Choosing operators to bound an observable: 5 electrons in 4 orbitals of CH₂=CHCH₂···Cl···OOH with Cl 2.47 Å from C2 and 1.91 Å from O10

The reacting complex CH₂=CHCH₂···Cl···OOH, with Cl 2.47 Å from C2 and 1.91 Å from O10, in a straight line. We keep 5 electrons in 4 localized ROHF/6-31G orbitals of the doublet, and freeze the other 52. Filled in the mean field: 1 = σ(Cl–C2), 2 = p(Cl). Half filled: 3 = p(O10). Empty: 4 = σ*(Cl–C2).

Let a_p and b_p remove an up and a down electron from orbital p, and E_pq = a_p†a_q + b_p†b_q. Then H = Σ h_pq E_pq + ½ Σ (pq|rs) (E_pq E_rs − δ_qr E_ps) is defined by these rounded integrals, with h_pq = h_qp and (pq|rs) = (qp|rs) = (rs|pq). Any others are set to zero. That can drop small repulsion integrals, apart from their mean field, which we add to h. With that and the rounding, this H is only a model of the active space. Energies are in millihartree.
h11 = −1784, h22 = −1938, h33 = −1563, h44 = −1407, h14 = −295, h23 = −1
(11|11) = 427, (11|22) = 372, (11|33) = 205, (11|44) = 408, (22|22) = 526, (22|33) = 254, (22|44) = 330, (33|33) = 762, (33|44) = 218, (44|44) = 443
(12|12) = 18, (14|14) = 137, (24|24) = 13, (34|34) = 4
(11|14) = 14, (22|14) = 117, (33|14) = 60, (44|14) = −43
(12|24) = 14

E₀ is the lowest energy of this finite-basis H for 5 electrons with total spin 1/2. ⟨H⟩ is linear in the moments γ_pq = ⟨E_pq⟩ and Γ(pq|rs) = ⟨E_pq E_rs⟩ − δ_qr γ_ps, the spin-free one- and two-electron reduced density matrices (RDMs). As H is real, we can take the state to be real, with γ_pq = γ_qp and Γ(pq|rs) = Γ(rs|pq) = Γ(qp|sr). Minimizing ⟨H⟩ over all values of the moments that meet a chosen set of necessary conditions is a semidefinite program, and gives a lower bound (the variational 2-RDM method, or bootstrap).

Our operators are the excitations E_pq, the triplet excitations M_pq = √6 b_p†a_q, the singlet pairs S_pq = b_q a_p + b_p a_q, the triplet pairs T_pq = √6 a_q a_p, the hole pairs S† and T†, and c_p = √2 a_p and c†. The square roots only clear fractions. Averaging a state over all directions of its spin leaves γ and Γ unchanged, so we always do so, for trial states too. Then γ and Γ determine the averages of our operators' products. Normal ordering gives
⟨M_pq†M_rs⟩ = 3δ_pr γ_qs − Γ(qp|rs) − 2Γ(qs|rp)
⟨S_pq†S_rs⟩ = Γ(pr|qs) + Γ(ps|qr)
⟨T_pq†T_rs⟩ = Γ(pr|qs) − Γ(ps|qr)
For holes, add 2δ_pq w_rs + 2δ_rs w_pq − δ_ps w_rq − δ_rq w_ps to each Γ(pq|rs), where w = δ − γ.

The N-representability conditions that we impose are:
- Sum rules, two for the number of electrons and one for the total spin: Σ γ_pp = 5, Σ_r Γ(pq|rr) = 4γ_pq and Σ Γ(pq|qp) = −4.
- Box bounds: 0 ≤ γ_pp ≤ 2, 0 ≤ Γ(pp|qq) ≤ 4, and any other γ is within ±1 and Γ within ±2.
- ⟨A†A⟩ ≥ 0 for each single operator A above.
- The square O†O has ⟨O†O⟩ ≥ 0 for every real combination O of the operators in a chosen basis, so that their moment matrix ⟨A†B⟩ is positive semidefinite. It has a block for each type of operator, and the constant 1 counts as type E. Complete blocks give the P (S, T), Q (S†, T†) and G (E, M) conditions.

This H is small enough to diagonalize, so we do that first. To make a trial state, we take the main kets of the exact lowest state, and optimize and round their amplitudes. This trial state, which we don't normalize, gives an upper bound. In its kets, pq creates the singlet pair a_p†b_q† + a_q†b_p†, pp creates a_p†b_p†, and a lone p creates a_p†.
ψ = 100|11 22 3⟩ − 21|22 44 3⟩ − 2|14 22 3⟩
Its energy is U ≈ −5712.839, and its correlation energy, counted from its first ket, is 29. The orbitals hold 1.91, 2.00, 1.00 and 0.09 electrons. By the gap we mean U minus the lower bound, and by a gain or loss a rise or fall of the lower bound. We also solve with complete blocks beforehand, and use that bound and E₀ to judge our progress and decide when to stop.

We want to bound X = γ44 in the lowest state with this number and spin. It is the number of electrons in orbital 4, and is 0.0852 in ψ. That lowest state has ⟨H⟩ ≤ U, so we add that to the conditions, and find the least and the greatest X that they allow. We start from 27 operators, and drop 10 that add little to the energy's bound. That gives this basis:
Block E: all but E13, E31, E33, E34 and E43
Block S: S11, S14, S22, S33, S44

We first find the interval that complete blocks allow, so that we can stop if ours gets nearly as narrow. At each step we look for single operators or groups of up to three that would rule out the solution at either end, and shortlist them by cheap estimates that use ψ. We try each candidate by solving for both ends again, and keep the one that narrows the interval most per operator. Those that we show or work through are picked afterwards: the winner, the best for each end and for the energy, and a sample that favours the better ones. We give each with the lowest eigenvalue that its block would have at each end's solution, and with what it would gain for the energy's own lower bound. The ends are rounded outwards, and their rises and falls follow from the rounded ends. Choices are made before rounding, and ties or very near ties are broken arbitrarily. Gains, losses and computed bounds follow from the rounded gaps, so a very small gain or loss shows as zero. Moments, matrix entries, weights and other diagnostics are each rounded from unrounded values, so they can disagree in the last digits, or show as zero when small. Numbers are computed in floating point unless they are called proved. Proved bounds are also rounded outwards, and the proof rounds U up. By the minimizer we mean the optimal moments, taken near their analytic centre if they aren't unique.

Step 1. Now 0.0551 ≤ X ≤ 0.1482, and the gap is 1.861. We try 7 candidates.
The solution with the greatest X has Γ(11|11) = 1.828 (1.91 in ψ), Γ(14|14) = −0.507 (−0.40 in ψ; coefficient 137 in ⟨H⟩, counting every term with this moment), γ11 = 1.861, γ44 = 0.15 and Γ(44|44) = 0.15. For O = S11† + 0.3 S44†,
⟨O†O⟩ = [4 − 4γ11 + 2Γ(11|11)] + 0.09[4 − 4γ44 + 2Γ(44|44)] + 1.2Γ(14|14) = 0.212 + 0.333 − 0.608 = −0.063, against 0.031 in ψ.
add | eigenvalue at the least X | at the greatest | rise of the least X | fall of the greatest | gain for the energy
E13 | −0.000084 | −0.000034 | 0.0000 | 0.0000 | 0.000
M12, M24 | −0.017 | −0.053 | 0.0012 | 0.0051 | 0.217
M14, M41 | −0.019 | −0.039 | 0.0031 | 0.0061 | 0.385
S23 | −0.000090 | −0.000080 | 0.0000 | 0.0000 | 0.000
S11†, S33†, S44† | −0.11 | −0.17 | 0.0053 | 0.0161 | 0.748
S11†, S44† | −0.027 | −0.061 | 0.0049 | 0.0157 | 0.722
S14†, S22† | −0.031 | −0.093 | 0.0034 | 0.0148 | 0.576
We keep S11† and S44†.

Step 2. Now 0.0600 ≤ X ≤ 0.1325, and the gap is 1.139. We try 10 candidates, and show 7.
The solution with the greatest X has Γ(24|24) = −0.11 (0.00 in ψ; coefficient 13 in ⟨H⟩), Γ(12|12) = −0.027 (0.000 in ψ; coefficient 18 in ⟨H⟩), Γ(14|14) = −0.48 (−0.40 in ψ; coefficient 137 in ⟨H⟩), γ11 = 1.873, γ22 = 1.994, γ44 = 0.13, Γ(11|11) = 1.87, Γ(22|22) = 1.989 and Γ(44|44) = 0.13. For O = S22† + 0.9 S11† + 0.3 S44†,
⟨O†O⟩ = [4 − 4γ22 + 2Γ(22|22)] + 0.81[4 − 4γ11 + 2Γ(11|11)] + 0.09[4 − 4γ44 + 2Γ(44|44)] + 3.6Γ(12|12) + 1.2Γ(24|24) + 1.08Γ(14|14) = 0.00 + 0.20 + 0.34 − 0.10 − 0.13 − 0.52 = −0.21, against 0.047 in ψ.
add | at the least | at the greatest | rise | fall | energy
M11, M23 | −0.037 | −0.017 | 0.0000 | 0.0000 | 0.000
M12, M24 | −0.0037 | −0.016 | 0.0009 | 0.0040 | 0.110
M14, M44 | −0.0026 | −0.0027 | 0.0008 | 0.0002 | 0.023
S23 | −0.0016 | −0.00059 | 0.0000 | 0.0000 | 0.000
S14† | −0.00060 | −0.0027 | 0.0002 | 0.0029 | 0.046
S22† | −0.040 | −0.11 | 0.0045 | 0.0155 | 0.506
S33† | −0.089 | −0.051 | 0.0004 | 0.0004 | 0.026
We keep S22†, which puts a singlet pair into p(Cl).

Step 3. Now 0.0645 ≤ X ≤ 0.1170, and the gap is 0.633. We try 11 candidates, and show 5.
The solution with the greatest X has Γ(12|42) = −0.022 (0.000 in ψ; coefficient 28 in ⟨H⟩), γ44 = 0.117 (0.085 in ψ), γ11 = 1.885, γ22 = 1.997, Γ(11|44) = 0.006, Γ(14|41) = 0.000 and Γ(22|22) = 1.996. For O = S14† + S22†,
⟨O†O⟩ = [2 − γ11 − γ44 + Γ(11|44) + Γ(14|41)] + [4 − 4γ22 + 2Γ(22|22)] + 4Γ(12|42) = 0.004 + 0.004 − 0.088 = −0.080, against 0.0015 in ψ.
add | at the least | at the greatest | rise | fall | energy
E13 | −0.00057 | −0.000091 | 0.0000 | 0.0000 | 0.000
M11, M23 | −0.058 | −0.030 | 0.0000 | 0.0000 | 0.000
M12, M24 | −0.0038 | −0.012 | 0.0013 | 0.0034 | 0.097
M12, M24, M42 | −0.0058 | −0.014 | 0.0024 | 0.0053 | 0.160
S14† | −0.017 | −0.041 | 0.0041 | 0.0091 | 0.259
We keep S14†, which puts a singlet pair into σ(Cl–C2) and σ*(Cl–C2).

Step 4. Now 0.0686 ≤ X ≤ 0.1079, and the gap is 0.374. We try 8 candidates, and show 5.
The solution with the greatest X has Γ(13|13) = 0.028 (0.000 in ψ; coefficient 0 in ⟨H⟩), Γ(11|11) = 1.891 (1.914 in ψ), Γ(14|14) = −0.447 (−0.40 in ψ; coefficient 137 in ⟨H⟩), γ11 = 1.892, γ33 = 1.000, γ44 = 0.11, Γ(33|33) = 0.000, Γ(34|34) = −0.007 and Γ(44|44) = 0.11. For O = S11† − S33† + 0.2 S44†,
⟨O†O⟩ = [4 − 4γ11 + 2Γ(11|11)] + [4 − 4γ33 + 2Γ(33|33)] + 0.04[4 − 4γ44 + 2Γ(44|44)] − 4Γ(13|13) + 0.8Γ(14|14) − 0.8Γ(34|34) = 0.214 + 0.000 + 0.151 − 0.112 − 0.358 + 0.006 = −0.099, against less than 0.001 in ψ.
add | at the least | at the greatest | rise | fall | energy
E13 | −0.000035 | −0.000009 | 0.0000 | 0.0000 | 0.000
M11, M23 | −0.034 | −0.024 | 0.0000 | 0.0000 | 0.000
M41, M44 | −0.0025 | −0.0012 | 0.0011 | 0.0005 | 0.026
S23 | −0.0013 | −0.00080 | 0.0000 | 0.0000 | 0.000
S33† | −0.082 | −0.052 | 0.0007 | 0.0006 | 0.026
We keep S33†, which puts a singlet pair into p(O10).

Step 5. Now 0.0693 ≤ X ≤ 0.1073, and the gap is 0.348. We try 7 candidates.
The solution with the least X has γ44 = 0.069 (0.085 in ψ). For A = M44 and B = M14,
⟨A†A⟩ = 3γ44 − 3Γ(44|44) = 0.0004
⟨A†B⟩ = −3Γ(14|44) = −0.023, ⟨B†B⟩ = 3γ44 − 2Γ(11|44) − Γ(14|41) = 0.21
So O = A + 0.1B has ⟨O†O⟩ = −0.0021, against 0.00001 in ψ.
add | at the least | at the greatest | rise | fall | energy
E13 | −0.000025 | −0.000002 | 0.0000 | 0.0000 | 0.000
M11, M23 | −0.031 | −0.012 | 0.0000 | 0.0000 | 0.000
M14, M41, M44 | −0.0023 | −0.0012 | 0.0008 | 0.0007 | 0.023
M14, M44 | −0.0022 | −0.0010 | 0.0007 | 0.0004 | 0.015
M33, M44 | −0.0012 | 0.0007 | 0.0001 | 0.0000 | 0.000
M41, M44 | −0.0021 | −0.00078 | 0.0006 | 0.0003 | 0.012
S23 | −0.000002 | −0.000003 | 0.0000 | 0.0000 | 0.000
We keep M14 and M44.

Step 6. Now 0.0700 ≤ X ≤ 0.1069, and the gap is 0.333. We try 9 candidates, and show 5.
The solution with the greatest X has γ11 = 1.894 (1.915 in ψ) and Γ(11|23) = 0.009 (0.000 in ψ; coefficient 0 in ⟨H⟩). For A = M23 and B = M11,
⟨A†A⟩ = 3γ33 − 2Γ(22|33) − Γ(23|32) = 0.000
⟨A†B⟩ = −Γ(11|23) − 2Γ(12|31) = −0.009, ⟨B†B⟩ = 3γ11 − 3Γ(11|11) = 0.005
So O = A + 0.8B has ⟨O†O⟩ = −0.011, against 0.0015 in ψ.
add | at the least | at the greatest | rise | fall | energy
M11 | −0.000004 | −0.000013 | 0.0000 | 0.0000 | 0.000
M11, M23 | −0.010 | −0.0093 | 0.0000 | 0.0000 | 0.000
M11, M33 | −0.0035 | −0.0080 | 0.0000 | 0.0000 | 0.000
M22 | −0.000056 | −0.000057 | 0.0000 | 0.0001 | 0.001
M41 | −0.00012 | −0.00024 | 0.0001 | 0.0003 | 0.008
We keep M41, which moves an electron from σ(Cl–C2) to σ*(Cl–C2) and flips its spin.

Step 7. Now 0.0701 ≤ X ≤ 0.1066, and the gap is 0.325. We try 10 candidates, and show 6.
The solution with the greatest X has Γ(44|44) = 0.105 (0.084 in ψ). For A = M44, B = M14 and C = M33,
⟨A†A⟩ = 3γ44 − 3Γ(44|44) = 0.0054
⟨A†B⟩ = −3Γ(14|44) = −0.040, ⟨B†B⟩ = 3γ44 − 2Γ(11|44) − Γ(14|41) = 0.31
⟨A†C⟩ = −Γ(33|44) − 2Γ(34|43) = 0.107, ⟨B†C⟩ = −2Γ(13|34) − Γ(14|33) = 0.04, ⟨C†C⟩ = 3γ33 − 3Γ(33|33) = 3.00
So O = A + 0.1B − 0.04C has ⟨O†O⟩ = −0.0036, against 0.0048 in ψ.
add | at the least | at the greatest | rise | fall | energy
M11 | 0 | −0.000002 | 0.0000 | 0.0000 | 0.000
M11, M33 | −0.0035 | −0.0079 | 0.0030 | 0.0053 | 0.128
M23 | −0.0026 | −0.0039 | 0.0000 | 0.0000 | 0.000
M33 | −0.0019 | −0.0042 | 0.0026 | 0.0045 | 0.111
S12†, S24† | −0.000037 | −0.000069 | 0.0001 | 0.0001 | 0.001
T12†, T24† | −0.000037 | −0.000068 | 0.0001 | 0.0002 | 0.003
We keep M33, which flips the spin in p(O10).

Step 8. Now 0.0727 ≤ X ≤ 0.1021, and the gap is 0.214. We try 8 candidates.
The solution with the greatest X has Γ(14|22) = −0.085 (−0.060 in ψ; coefficient 234 in ⟨H⟩) and Γ(11|22) = 3.796 (3.830 in ψ). For A = T12† and B = T24†,
⟨A†A⟩ = 6 − 3γ11 − 3γ22 + Γ(11|22) − Γ(12|21) = 0
⟨A†B⟩ = 3γ14 + Γ(12|24) − Γ(14|22) = 0.00015, ⟨B†B⟩ = 6 − 3γ22 − 3γ44 + Γ(22|44) − Γ(24|42) = 0.00008
So O = A − 0.8B has ⟨O†O⟩ = −0.00019, against 0 in ψ.
add | at the least | at the greatest | rise | fall | energy
M11 | −0.00074 | −0.0014 | 0.0004 | 0.0008 | 0.017
M11, M23 | −0.0094 | −0.0091 | 0.0004 | 0.0008 | 0.017
M22 | −0.000068 | −0.000073 | 0.0000 | 0.0000 | 0.001
M23 | −0.0020 | −0.0025 | 0.0000 | 0.0000 | 0.000
S12†, S24† | −0.000076 | −0.00012 | 0.0001 | 0.0002 | 0.004
S12†, S34† | −0.000035 | −0.000040 | 0.0000 | 0.0000 | 0.000
T12†, T13†, T24† | −0.00036 | −0.00032 | 0.0000 | 0.0001 | 0.001
T12†, T24† | −0.000075 | −0.00012 | 0.0000 | 0.0001 | 0.001
We keep M11, which flips the spin in σ(Cl–C2).

Step 9. Now 0.0731 ≤ X ≤ 0.1013, and the gap is 0.197. We try 8 candidates, and show 6.
The solution with the greatest X has γ11 = 1.899 (1.915 in ψ) and Γ(11|23) = 0.014 (0.000 in ψ; coefficient 0 in ⟨H⟩). For A = M23 and B = M11,
⟨A†A⟩ = 3γ33 − 2Γ(22|33) − Γ(23|32) = 0.001
⟨A†B⟩ = −Γ(11|23) − 2Γ(12|31) = −0.014, ⟨B†B⟩ = 3γ11 − 3Γ(11|11) = 0.005
So O = A + 0.8B has ⟨O†O⟩ = −0.018, against 0.0015 in ψ.
add | at the least | at the greatest | rise | fall | energy
E13 | −0.000004 | −0.000002 | 0.0000 | 0.0000 | 0.000
M22 | −0.00018 | −0.00023 | 0.0002 | 0.0002 | 0.006
M23 | −0.015 | −0.015 | 0.0000 | 0.0000 | 0.000
M32 | −0.00013 | −0.00016 | 0.0000 | 0.0000 | 0.000
S12†, S13† | −0.00092 | −0.00064 | 0.0000 | 0.0000 | 0.000
S12†, S34† | −0.00021 | −0.00029 | 0.0000 | 0.0000 | 0.000
We keep M22, which flips the spin in p(Cl).

We have added 11 operators. We stop here, because little is left to gain in this way. A greedy search for the energy's bound, in which we allow larger groups, would have added the same ones.
basis | least X | greatest X | energy's gap
chosen for X | 0.0733 | 0.1011 | 0.191
complete | 0.0741 | 0.0999 | 0.165

For a proof, we bound H + fX from below with our basis, where 1/|f| is about the multiplier of the energy condition at each end. The certificates, rounded to rational numbers and verified in exact arithmetic, prove that in every state with this number and spin:
⟨H⟩ + 30X ≥ −5710.639, so ⟨H⟩ ≤ −5712.838 gives X ≥ 0.0733.
⟨H⟩ − 26X ≥ −5715.466, so ⟨H⟩ ≤ −5712.838 gives X ≤ 0.1011.
So we have proved 0.0733 ≤ X ≤ 0.1011 in the lowest state of this H with this number and spin. The exact state from our earlier diagonalization has X ≈ 0.0864.